The order of the levels of a model metal cluster of 198 electrons with a lowered centre

In the continuum in three dimensions, H = −½∇² + V(r) in atomic units, with V(r) = −0.22/(1 + e^((r − 23)/0.8)) − 0.15e^(−0.01r²). The parameters are round model values. A level's label starts with its number of radial nodes plus one. In what order do the bound levels come, as 198 spin-½ particles fill them, and how short a proof does each step have?

Bounds are rounded outwards (lower ones down, upper ones up), and each staircase's heights away from the curve that it bounds, sometimes with an extra margin. Gaps between levels come from the printed numbers.

At a fixed energy ε, the reduced radial function obeys w″ = Qw, with Q = ℓ(ℓ + 1)/r² + 2(V − ε). By Sturm's theorem its zeros count the sector's levels below ε, and raising Q can only remove zeros. So a staircase above Q can prove that one level is below ε, and a staircase below Q that the next is above. The table lists consecutive levels from a validated integration, leaving out the deepest, with the running number of states. It then gives the gap to the next level, between the middles of their intervals and relative to the lower one's binding energy, a separating ε, and the fewest steps found for the two staircases, with at most 60 each and round radii.

level | E between | states | gap | ε | steps
2f | −0.15768 and −0.15767 | 90 | 2.9% | −0.155 | 41 + 33
1h | −0.15313 and −0.15312 | 112 | 13% | −0.147 | 13 + 9
4s | −0.13345 and −0.13344 | 114 | 1.4% | – | none found
3d | −0.131620 and −0.131619 | 124 | 0.51% | – | none found
1i | −0.130945 and −0.130944 | 150 | 2.0% | – | none found
2g | −0.12837 and −0.12836 | 168 | 16% | −0.118 | 13 + 6
1j | −0.10759 and −0.10758 | 198 | 7.0% | – | none found
4p | −0.10008 and −0.10007 | 204 | 1.6% | – | none found
3f | −0.098518 and −0.098517 | 218 | 0.62% | – | none found
2h | −0.097906 and −0.097905 | 240 | – | – | –
In this model the 198 particles close the 1j shell, at least 0.00750 below 4p.

Two of these pairs of staircases are written out below. On a step of height ±k², let a be k times its length. Then y = w′/w becomes k(y + k tanh a)/(k + y tanh a) for +k², and k(y − k tan a)/(k + y tan a) for −k². w starts at zero, and the last step adds a zero if it's entered with y < −k. A wall is an infinitely high step, which starts w at zero or ends the count. Each row gives the radius where a step ends, its height (proved in interval arithmetic), a, the new y and the zeros so far. The proof itself uses unrounded a and y.

For 1h < −0.147, Q = 30/r² + 0.294 − 0.44/(1 + e^(1.25(r − 23))) − 0.3e^(−0.01r²), and a staircase above Q must give at least one zero:
r | height | a | y | zeros
6.6 | wall | – | ∞ | 0
8.9 | 0.3487 | 1.358 | 0.6741 | 0
10.5 | 0.0969 | 0.4981 | 0.4093 | 0
12 | 0.0265 | 0.2442 | 0.2798 | 0
13.5 | −0.0087 | 0.1399 | 0.1875 | 0
14.5 | −0.0298 | 0.1726 | 0.1323 | 0
16 | −0.0399 | 0.2996 | 0.05861 | 0
17.5 | −0.0519 | 0.3417 | −0.02054 | 0
20.5 | −0.0605 | 0.7379 | −0.2642 | 0
21.5 | −0.0255 | 0.1597 | −0.3953 | 0
22.5 | 0.0648 | 0.2546 | −0.5414 | 0
23.5 | 0.1938 | 0.4402 | −0.7315 | 0
∞ | 0.3321 | – | k ≈ 0.5763 | 1

For 4s > −0.147, Q = 0.294 − 0.44/(1 + e^(1.25r − 28.75)) − 0.3e^(−0.01r²), and a staircase below Q must give at most three zeros:
r | height | a | y | zeros
5.7 | −0.447 | 3.811 | 0.8451 | 1
7.3 | −0.363 | 0.9640 | −0.007565 | 1
11 | −0.323 | 2.103 | 0.9367 | 2
13 | −0.236 | 0.9716 | 0.05896 | 2
18 | −0.202 | 2.247 | 0.7397 | 3
21.5 | −0.157 | 1.387 | −0.1260 | 3
22.5 | −0.091 | 0.3017 | −0.2526 | 3
24 | 0.005 | 0.1061 | −0.3939 | 3
∞ | 0.195 | – | k ≈ 0.4416 | 3

For 2g < −0.118, Q = 20/r² + 0.236 − 0.44/(1 + e^(1.25(r − 23))) − 0.3e^(−0.01r²), and a staircase above Q must give at least two zeros:
r | height | a | y | zeros
4.5 | wall | – | ∞ | 0
6.2 | 0.539 | 1.248 | 0.8660 | 0
7.4 | 0.113 | 0.4034 | 0.5008 | 0
8.5 | −0.012 | 0.1205 | 0.3138 | 0
9.6 | −0.072 | 0.2952 | 0.1713 | 0
11 | −0.106 | 0.4558 | 0.009304 | 0
16.5 | −0.128 | 1.968 | 0.9198 | 1
20 | −0.149 | 1.351 | −0.06926 | 1
21 | −0.128 | 0.3578 | −0.2189 | 1
22 | −0.067 | 0.2588 | −0.3703 | 1
23 | 0.053 | 0.2302 | −0.5003 | 1
24.5 | 0.211 | 0.6890 | −0.6464 | 1
∞ | 0.261 | – | k ≈ 0.5109 | 2

For 1j > −0.118, Q = 56/r² + 0.236 − 0.44/(1 + e^(1.25(r − 23))) − 0.3e^(−0.01r²), and a staircase below Q must give no zeros:
r | height | a | y | zeros
13 | 0.072 | 3.488 | 0.2688 | 0
15.5 | 0.0019 | 0.1090 | 0.1639 | 0
17.5 | −0.0348 | 0.3731 | 0.06760 | 0
22 | −0.0594 | 1.097 | −0.2645 | 0
23.5 | 0.0073 | 0.1282 | −0.4188 | 0
∞ | 0.1827 | – | k ≈ 0.4274 | 0